Proving the ground-state spin of a dimer of σ-, π- and δ-bonded ions with 11 electrons as the crystal field varies

The cluster has eight orbitals and 11 electrons, with model parameters in eV:
- ion A: orbitals σ, π, π′ and δ at ε = 0, with σ raised by 0.3; U = 2.5, J = 0.5
- ion B: orbitals σ, π, π′ and δ at ε = −2, with σ raised by 0.3; U = 2.5, J = 0.5
Each atom has Σ εᵢnᵢ + U Σ nᵢ↑nᵢ↓, plus Kanamori's (U − 5J/2)nᵢnⱼ − 2J Sᵢ·Sⱼ + J(c†ᵢ↑c†ᵢ↓cⱼ↓cⱼ↑ + h.c.) for each pair of its orbitals. The hopping −t Σσ (c†ᵢσ cⱼσ + h.c.) has t = 0.8 for A(σ)–B(σ); t = 0.4 for A(π)–B(π) and A(π′)–B(π′); t = 0.1 for A(δ)–B(δ).

Let H(λ) be this Hamiltonian with λ eV added to the levels of A(π′) and B(π′). E(S) is the finite model's lowest energy with 11 electrons and total spin S. Which spin is lowest at each point of 0 ≤ λ ≤ 3?

Lower bounds are rounded down, intervals where the spin is proved are rounded inwards, and those that contain a crossing outwards. Percentages come from the printed intervals.

Values on a grid prove nothing in between, but each E is a minimum of functions linear in λ, and so is concave. It therefore lies above the chord through any two lower bounds, between their points, and below the straight line ⟨H(λ)⟩ of any one trial state, whose slope is that state's occupation of the raised orbitals. The lower bounds below come from verified Cholesky factorizations (the numbers of multiplets are 1008 for S = 1/2 and 504 for S = 3/2; 4.3 s in all), and the lines from the lowest state at each point, rounded upwards.

λ | E(1/2) ≥ | line above E(1/2) | E(3/2) ≥ | line above E(3/2) | other spins ≥
0 | 21.8372 | 21.8373 + 2.8357λ | 21.5091 | 21.5092 + 2.9964λ | 21.7391
0.35 | 22.5392 | 21.838 + 2.0038λ | 22.5575 | 21.5096 + 2.9942λ | 22.5933
0.5 | 22.8397 | 21.8384 + 2.003λ | 22.9279 | 21.926 + 2.004λ | 22.8933
1 | 23.8407 | 21.8398 + 2.001λ | 23.9295 | 21.9271 + 2.0026λ | 23.8933
1.5 | 24.8406 | 21.8431 + 1.9984λ | 24.9305 | 21.928 + 2.0018λ | 24.8933
1.78 | 25.3996 | 21.851 + 1.9937λ | 25.4104 | 23.5357 + 1.0533λ | 25.4533
1.8 | 25.4395 | 21.8522 + 1.993λ | 25.4315 | 23.5374 + 1.0524λ | 25.4933
2 | 25.7047 | 23.6174 + 1.0437λ | 25.6411 | 23.5526 + 1.0444λ | 25.8933
2.2 | 25.8763 | 25.6628 + 0.0972λ | 25.8493 | 23.5658 + 1.0381λ | 26.2933
3 | 25.9345 | 25.7698 + 0.055λ | 26.6728 | 23.6049 + 1.0227λ | 27.8933

The lines above E(1/2) from λ = 1 and 1.5 meet at λ ≈ 1.26923, at a height of 24.3795. The nearest rival chord, under the other spins, is at 24.4318 there and clears both ends too, so S = 1/2 on that whole interval. Between λ = 2.2 and 3, the chord under E(1/2) minus the line 23.5658 + 1.0381λ above E(3/2) goes from 0.02668 to −0.7456, which gives S = 3/2 from 2.2 up to 2.2276. Between λ = 0.35 and 0, the chord under E(3/2) minus the line 21.838 + 2.0038λ above E(1/2) goes from 0.01817 to −0.3289, which gives S = 1/2 from 0.35 down to 0.3317. The points were chosen one at a time, each near the middle of a long stretch that was still open. Using every interval's chords and the lines from its two ends, they decide this much:

point added | proved | share of the range left open
0 and 3 | S = 3/2 on (0, 0.2); S = 1/2 on (2.56, 3) | 79%
1 | S = 3/2 on (0, 0.27); S = 1/2 on (0.79, 1.14) and (2.44, 3) | 61%
2 | S = 3/2 on (0, 0.27) and (1.93, 2.07); S = 1/2 on (0.79, 1.3) and (2.25, 3) | 44%
1.5 | S = 3/2 on (0, 0.27) and (1.91, 2.07); S = 1/2 on (0.79, 1.65) and (2.25, 3) | 32%
0.5 | S = 3/2 on (0, 0.33) and (1.91, 2.07); S = 1/2 on (0.4, 1.65) and (2.25, 3) | 17%
1.8 | S = 3/2 on (0, 0.33) and (1.8, 2.07); S = 1/2 on (0.4, 1.77) and (2.25, 3) | 9.3%
2.2 | S = 3/2 on (0, 0.33) and (1.792, 2.227); S = 1/2 on (0.395, 1.774) and (2.23, 3) | 2.9%
0.35 | S = 3/2 on (0, 0.331) and (1.792, 2.227); S = 1/2 on (0.332, 1.774) and (2.23, 3) | 0.73%
1.78 | S = 3/2 on (0, 0.3314) and (1.7917, 2.2276); S = 1/2 on (0.3317, 1.7913) and (2.2294, 3) | 0.083%

The quartet and the doublet cross somewhere in 0.3314 ≤ λ ≤ 0.3317. At λ = 0.35 their lines' slopes are 2.9942 and 2.0038, so raising λ favours the doublet. The doublet and the quartet cross somewhere in 1.7913 ≤ λ ≤ 1.7917. At λ = 1.8 their lines' slopes are 1.993 and 1.0524, so raising λ favours the quartet. The quartet and the doublet cross somewhere in 2.2276 ≤ λ ≤ 2.2294. At λ = 2.2 their lines' slopes are 1.0381 and 0.0972, so raising λ favours the doublet.